A quantum Hall bilayer at total filling 1/4 of graphene's N = 3 Landau level, with bare Coulomb repulsion

Spin-polarized electrons, half in each of two infinite planes, are confined to graphene's N = 3 Landau level, at total filling ν = 1/4, with no tunnelling. Lengths are in magnetic lengths ℓ, and energies in e²/ℓ. The pair potential is v(r) = 1/r, with transform v̂(k) = 2π/k. The level's form factor is F = 1 − (5/4)x + (1/4)x² − (1/96)x³, with x = k². Between the layers it is v_o = v(√(r² + d²)), for separations d = 0.4, 1 and 5. We bound ε, the least interaction energy per particle less the uniform mean field, in this projected model.

Bounds are rounded outwards: lower ones and their terms down, and upper ones (the trial states' energies) up. Gaps and percentages come from the printed numbers.

A particle has on average aₘ ≥ 0 partners of relative angular momentum m in its own layer, and bₘ ≥ 0 in the other. The guiding centres Rⱼ have three nonnegative structure factors s = ⟨|Σⱼσⱼ exp(ik·Rⱼ)|²⟩/N, averaged over angles. In s₊, σ = 1 and the mean density's peak is removed; in s₋, σ = ±1 by layer; and in sₓ, σ flips the layer. With [f] = ∫s f exp(−x/2) dx, x = k² and Laguerre's Lₘ(x),

aₘ = 1/4 − 2(−1)ᵐ + ([Lₘ]₊ + [Lₘ]₋)/2, bₘ = 1/4 + ([Lₘ]₊ − [Lₘ]₋)/2, [Lₘ]ₓ = (−1)ᵐ(2 − bₘ).

The last relation holds because swapping a pair's labels is, by the statistics, swapping its positions. Likewise aₘ = 0 for even m. With U_± = F²(v̂ ± v̂_o)/(8π), ε = ε₀ + ([U₊]₊ + [U₋]₋)/2, where ε₀ = −½∫(U₊ + U₋) exp(−x/2) dx = −0.31517, rounded down. Since s ≥ 0, any W ≤ U has [W] ≤ [U], and any Y ≥ 0 has [Y] ≥ 0. A certificate is a W whose moment the constraints bound from below. Interval arithmetic proves each inequality for all x > 0.

d = 0.4.
W₊ = 0.054075L₀ + 0.003555L₁ + 0.02096L₂ + 0.016235L₃ + 0.027635L₄ + 0.02552L₅ + 0.013745L₆ + 0.003305L₇ = 0.16503 − 0.437925x + 0.766255x²/2 − 0.77255x³/6 + 0.477085x⁴/24 − 0.177395x⁵/120 + 0.03688x⁶/720 − 0.003305x⁷/5040 ≤ U₊
W₋ = 0.024635L₀ + 0.003555L₁ + 0.01175L₂ + 0.006375L₃ + 0.012275L₄ + 0.01129L₅ + 0.005935L₆ + 0.000995L₇ = 0.07681 − 0.194305x + 0.327345x²/2 − 0.3219x³/6 + 0.192575x⁴/24 − 0.067795x⁵/120 + 0.0129x⁶/720 − 0.000995x⁷/5040 ≤ U₋
Y = 0.00001L₀ ≥ 0

x | 0.5 | 1 | 1.6 | 3.7 | 4.6 | 6.9 | 9.1 | 10.4
U₊ | 0.1180 | 0.00005 | 0.0514 | 0.1014 | 0.0373 | 0.0940 | 0.6610 | 1.091
W₊ | 0.0270 | −0.0001 | 0.0334 | 0.0934 | 0.0372 | 0.0633 | 0.6439 | 1.091
U₋ | 0.0166 | 9×10⁻⁶ | 0.0127 | 0.0372 | 0.0151 | 0.0453 | 0.3566 | 0.6202
W₋ | 0.0144 | 4×10⁻⁶ | 0.0121 | 0.0372 | 0.0145 | 0.0425 | 0.3564 | 0.6154
Y | 0.00001 | 0.00001 | 0.00001 | 0.00001 | 0.00001 | 0.00001 | 0.00001 | 0.00001

So [W₊]₊ + [W₋]₋ − [Y]ₓ = 0.20034 − 0.33006ν + 0.02945b₀ + 0.00711a₁ + 0.00921b₂ + 0.02261a₃ + 0.00986b₃ + 0.01536b₄ + 0.03681a₅ + 0.01423b₅ + 0.00781b₆ + 0.0043a₇ + 0.00231b₇, and ε ≥ −0.31517 + 0.05891 = −0.25626.

d = 1.
W₊ = 0.04595L₀ + 0.0062L₁ + 0.01915L₂ + 0.0143L₃ + 0.0228L₄ + 0.02075L₅ + 0.011L₆ + 0.00255L₇ = 0.1427 − 0.3662x + 0.6249x²/2 − 0.62225x³/6 + 0.3808x⁴/24 − 0.1403x⁵/120 + 0.02885x⁶/720 − 0.00255x⁷/5040 ≤ U₊
W₋ = 0.03995L₀ + 0.0063L₁ + 0.01745L₂ + 0.0119L₃ + 0.0196L₄ + 0.01825L₅ + 0.0099L₆ + 0.00255L₇ = 0.1259 − 0.3238x + 0.5553x²/2 − 0.56005x³/6 + 0.3486x⁴/24 − 0.1312x⁵/120 + 0.02775x⁶/720 − 0.00255x⁷/5040 ≤ U₋
Y = 0.0002L₀ − 0.0001L₁ + 0.0001L₂ + 0.0001L₄ = 0.0003 − 0.0005x + 0.0007x²/2 − 0.0004x³/6 + 0.0001x⁴/24 ≥ 0

x | 0.5 | 1 | 1.6 | 3.7 | 4.5 | 6.9 | 9.1 | 10.4
U₊ | 0.1004 | 0.00004 | 0.0411 | 0.0794 | 0.0346 | 0.0747 | 0.5337 | 0.8899
W₊ | 0.0257 | −0.00002 | 0.0242 | 0.0730 | 0.0342 | 0.0490 | 0.5182 | 0.8842
U₋ | 0.0341 | 0.00002 | 0.0230 | 0.0592 | 0.0272 | 0.0646 | 0.4839 | 0.8218
W₋ | 0.0226 | −0.0001 | 0.0206 | 0.0590 | 0.0252 | 0.0535 | 0.4816 | 0.8031
Y | 0.0001 | 0.0001 | 0.0002 | 0.0006 | 0.0008 | 0.0011 | 0.0031 | 0.0067

So [W₊]₊ + [W₋]₋ − [Y]ₓ = 0.205 − 0.2854ν + 0.0062b₀ + 0.0125a₁ + 0.0018b₂ + 0.0262a₃ + 0.0024b₃ + 0.0033b₄ + 0.039a₅ + 0.0025b₅ + 0.0011b₆ + 0.0051a₇, and ε ≥ −0.31517 + 0.06682 = −0.24835.

d = 5.
W₊ = 0.044L₀ + 0.00555L₁ + 0.0178L₂ + 0.0134L₃ + 0.022L₄ + 0.0204L₅ + 0.0111L₆ + 0.0029L₇ = 0.13715 − 0.35825x + 0.6214x²/2 − 0.6289x³/6 + 0.392x⁴/24 − 0.1479x⁵/120 + 0.0314x⁶/720 − 0.0029x⁷/5040 ≤ U₊
W₋ = W₊ ≤ U₋

x | 0.5 | 1 | 1.8 | 4 | 6.7 | 9.6 | 15
U₊ | 0.06923 | 0.00003 | 0.04678 | 0.05556 | 0.04931 | 0.6435 | 0.7217
W₊ | 0.02358 | −0.00007 | 0.03730 | 0.05554 | 0.02869 | 0.6420 | 0.3058
U₋ | 0.06531 | 0.00003 | 0.04667 | 0.05555 | 0.04931 | 0.6435 | 0.7217

So [W₊]₊ + [W₋]₋ = 0.2106 − 0.2743ν + 0.0111a₁ + 0.0268a₃ + 0.0408a₅ + 0.0058a₇, and ε ≥ −0.31517 + 0.07101 = −0.24416.

Upper bounds come from Hartree–Fock states. In a coherent one every electron is in the layers' even superposition, and in a staggered one each layer has its own shifted copy of the pattern.

State | d = 0.4 | d = 1 | d = 5
coherent uniform occupation | −0.0699 | −0.0632 | −0.0498
coherent stripes | −0.2120 (period 6.6) | −0.1965 (period 6.6) | −0.1531 (period 6.6)
coherent triangular Wigner crystal | −0.2038 | −0.1915 | −0.1483
coherent triangular crystal of 2-particle bubbles | −0.2296 | −0.2120 | −0.1647
coherent triangular crystal of 3-particle bubbles | −0.2114 | −0.1963 | −0.1547
coherent triangular crystal of 4-particle bubbles | −0.1721 | −0.1622 | −0.1321
coherent triangular crystal of 5-particle bubbles | −0.1269 | −0.1221 | −0.1057
staggered stripes | −0.2052 (period 12.6) | −0.1869 (period 7) | −0.1873 (period 6.8)
staggered triangular Wigner crystal | −0.2192 | −0.2214 | −0.2227
staggered square Wigner crystal | −0.2171 | −0.2185 | −0.2191
staggered square crystal of 2-particle bubbles | −0.2249 | −0.2090 | −0.1774

Optimized lower bounds follow, first from the pair constraints up to a given m, and last with one group of them left out.

Constraints | d = 0.4 | d = 1 | d = 5 | Time
s ≥ 0 alone | −0.3152 | −0.3152 | −0.3152 | –
m ≤ 1 | −0.3152 | −0.3152 | −0.3152 | 0.3 s
m ≤ 3 | −0.3152 | −0.3152 | −0.3152 | 0.5 s
m ≤ 5 | −0.2925 | −0.2899 | −0.2896 | 0.3 s
m ≤ 7 | −0.2563 | −0.2472 | −0.2439 | 0.3 s
m ≤ 11 | −0.2534 | −0.2413 | −0.2346 | 0.6 s
m ≤ 15 | −0.2533 | −0.2412 | −0.2343 | 0.6 s
m ≤ 19 | −0.2532 | −0.2410 | −0.2342 | 1 s
m ≤ 19 without the statistics' zeros | −0.2532 | −0.2410 | −0.2342 | –
m ≤ 18 without aₘ ≥ 0 | −0.3135 | −0.3134 | −0.3134 | –
m ≤ 19 without bₘ ≥ 0 | −0.2680 | −0.2446 | −0.2342 | –
m ≤ 19 without sₓ ≥ 0 | −0.2532 | −0.2410 | −0.2342 | –

With gaps relative to the best trial energy:
At d = 0.4, −0.2532 ≤ ε ≤ −0.2296 (10%).
At d = 1, −0.2410 ≤ ε ≤ −0.2214 (8.9%).
At d = 5, −0.2342 ≤ ε ≤ −0.2227 (5.2%).

The first amplitudes at the relaxations' optima are uncertified, and 0 means under 0.0005.

m | 0 | 1 | 2 | 3 | 4 | 5 | 6 | 7
pseudopotential Vₘ in a layer | 0.470 | 0.349 | 0.345 | 0.310 | 0.306 | 0.282 | 0.247 | 0.214
d = 0.4, Vₘ across | 0.413 | 0.336 | 0.317 | 0.293 | 0.278 | 0.257 | 0.233 | 0.210
d = 0.4, aₘ | 0 | 0 | 0 | 0 | 0 | 0 | 0 | 0
d = 0.4, bₘ | 0 | 0.87 | 0 | 0 | 0 | 0 | 0 | 0
d = 1, Vₘ across | 0.350 | 0.305 | 0.283 | 0.264 | 0.248 | 0.231 | 0.214 | 0.199
d = 1, aₘ | 0 | 0 | 0 | 0 | 0 | 0 | 0 | 0
d = 1, bₘ | 0 | 0.97 | 0 | 0 | 0 | 0 | 0 | 0
d = 5, Vₘ across | 0.165 | 0.159 | 0.153 | 0.148 | 0.143 | 0.139 | 0.135 | 0.131
d = 5, aₘ | 0 | 0 | 0 | 0 | 0 | 0 | 0 | 0
d = 5, bₘ | 0 | 0.91 | 0.14 | 0 | 0 | 0 | 0.07 | 0.90